Consistent marginals for the spin-3/2 XXZ chain

Each site n ∈ ℤ has a spin Sₙ of length 3/2 (ħ = 1), and

H = Σₙ [SˣₙSˣₙ₊₁ + SʸₙSʸₙ₊₁ + 0.5 SᶻₙSᶻₙ₊₁].

Bound the ground-state energy per site, e, by requiring a cluster's density matrix to look translation invariant.

Gaps and percentages come from the printed, rounded numbers, unless stated otherwise.

On S₁S₂S₃, sharing each term equally among its copies gives

K = (1/2) (Sˣ₁Sˣ₂ + Sʸ₁Sʸ₂ + Sˣ₂Sˣ₃ + Sʸ₂Sʸ₃) + (1/4) (Sᶻ₁Sᶻ₂ + Sᶻ₂Sᶻ₃),

whose translates add up to H. The lowest sectors of K begin at −2.74161 for total Sᶻ = ±½ (12 states), −2.506 for ±3/2 (10) and −1.738 for ±5/2 (6). The lowest is a root of 256λ⁴ + 320λ³ − 1716λ² − 1539λ + 810. So e ≥ −2.7417 (bounds are verified and rounded outwards). Averaged over translations, the true state has the same reduced density matrix (marginal) on S₁S₂ and S₂S₃, and minimizing ⟨K⟩ under that condition raises the bound to −2.7182. To see what matters, each row below requires one more operator to have the same mean on all its copies in the cluster. Each was picked for its gain and simplicity, from up to 13 tried at that step.

operator | copies' means in the previous optimal density matrix | e ≥ | part of the full gain so far | lost if only this row is dropped (from unrounded values)
(Sᶻₙ)² | 0.68, 0.86, 0.68 | −2.7191 | 96% | 26%
Sᶻₙ(Sᶻₙ₊₁)³ | −0.704, −0.691 | −2.7190 | 97% | 3%
(Sᶻₙ)³Sᶻₙ₊₁ | −0.685, −0.710 | −2.7182 | 100% | 3%

The multipliers of these conditions add terms that cancel between translates. Rounded, they give the certificate

K′ = 0.5 (Sˣ₁Sˣ₂ + Sʸ₁Sʸ₂) + 0.5 (Sˣ₂Sˣ₃ + Sʸ₂Sʸ₃) + 0.25 Sᶻ₁Sᶻ₂ + 0.25 Sᶻ₂Sᶻ₃ − 0.1 (Sᶻ₁)² + 0.2 (Sᶻ₂)² − 0.1 (Sᶻ₃)² − 0.1 Sᶻ₁(Sᶻ₂)³ + 0.1 Sᶻ₂(Sᶻ₃)³ + 0.1 (Sᶻ₁)³Sᶻ₂ − 0.1 (Sᶻ₂)³Sᶻ₃.

The lowest sectors of K′ begin at −2.7191 for total Sᶻ = ±½, −2.621 for ±3/2 and −2.052 for ±5/2. So e ≥ −2.7191. The last row's −2.7182 uses the multipliers before rounding, in a separate certificate.

On S₁…S₄, equal shares give −2.7185, and equal marginals on S₁S₂S₃ and S₂S₃S₄ give −2.6726.

operator | copies' means in the previous optimal density matrix | e ≥ | part of the full gain so far
SˣₙSˣₙ₊₁ + SʸₙSʸₙ₊₁ | −2.59, −2.25, −2.59 | −2.6779 | 88%
(Sᶻₙ)² | 0.68, 0.82, 0.82, 0.68 | −2.6726 | 100%

Rounded, the multipliers of these conditions give

K″ = 0.2 (Sˣ₁Sˣ₂ + Sʸ₁Sʸ₂) + 0.6 (Sˣ₂Sˣ₃ + Sʸ₂Sʸ₃) + 0.2 (Sˣ₃Sˣ₄ + Sʸ₃Sʸ₄) + 0.2 Sᶻ₁Sᶻ₂ + 0.1 Sᶻ₂Sᶻ₃ + 0.2 Sᶻ₃Sᶻ₄.

The multiplier of (Sᶻₙ)² rounds to zero. The lowest sectors of K″ begin at −2.6751 for total Sᶻ = 0, −2.622 for ±1 and −2.446 for ±2. So e ≥ −2.6751. The last row's −2.6726 uses the multipliers before rounding, in a separate certificate.

Matrix-product states of bond dimension χ give e ≤ −2.525 (χ = 2), −2.558 (χ = 4), −2.565 (χ = 8) and −2.566 (χ = 16 to 32). The best product state found has −2.250, so the correlation energy is about 0.316. The table's three lower bounds impose no condition, equal means for the terms of H, and equal marginals. The gap from the third to −2.566 is given relative to the correlation energy.

cluster | states | no condition | terms of H | marginals | gap | time
S₁S₂ | 16 | −3.207 | −3.207 | −3.207 | 203% | 0.2 s
S₁S₂S₃ | 64 | −2.7417 | −2.7417 | −2.7182 | 48% | 0.06 s
S₁…S₄ | 256 | −2.7185 | −2.673 | −2.6726 | 34% | 0.1 s

Hence −2.6726 ≤ e ≤ −2.566. The lower bound comes from the marginals on S₁…S₄, by a separate certificate that is not printed. On S₁…S₄, operators outside H close 0.4% of the gap left at −2.673.

uncertified mean | optimum on 3 spins | on 4 | trial state
SˣₙSˣₙ₊₁ + SʸₙSʸₙ₊₁ | −2.520 | −2.452 | −2.382
SᶻₙSᶻₙ₊₁ | −0.397 | −0.441 | −0.369
(Sᶻₙ)² | 0.757 | 0.803 | 0.797
Sᶻₙ(Sᶻₙ₊₁)³ | −0.696 | −0.796 | −0.662
(Sᶻₙ)³Sᶻₙ₊₁ | −0.696 | −0.796 | −0.662

The optimum has entropy 1.00 bits on S₁S₂S₃ but 1.92 on S₁S₂, a drop that no translation-invariant state can have. On S₁…S₄ the drop is 1.9 bits.

With coefficient g on O = SᶻₙSᶻₙ₊₁, equal marginals within S₁…S₄ and freshly optimized trial states with χ ≤ 16 give:

g | e ≥ | e ≤ | product state | gap | ⟨O⟩ at the optimum | in the trial state
0.25 | −2.575 | −2.483 | −2.250 | 39% | −0.352 | −0.301
0.5 | −2.6726 | −2.566 | −2.250 | 34% | −0.441 | −0.369
0.75 | −2.803 | −2.671 | −2.250 | 31% | −0.621 | −0.484
1 | −3.001 | −2.827 | −2.250 | 30% | −1.000 | −0.928
1.5 | −3.745 | −3.698 | −3.375 | 15% | −1.863 | −1.995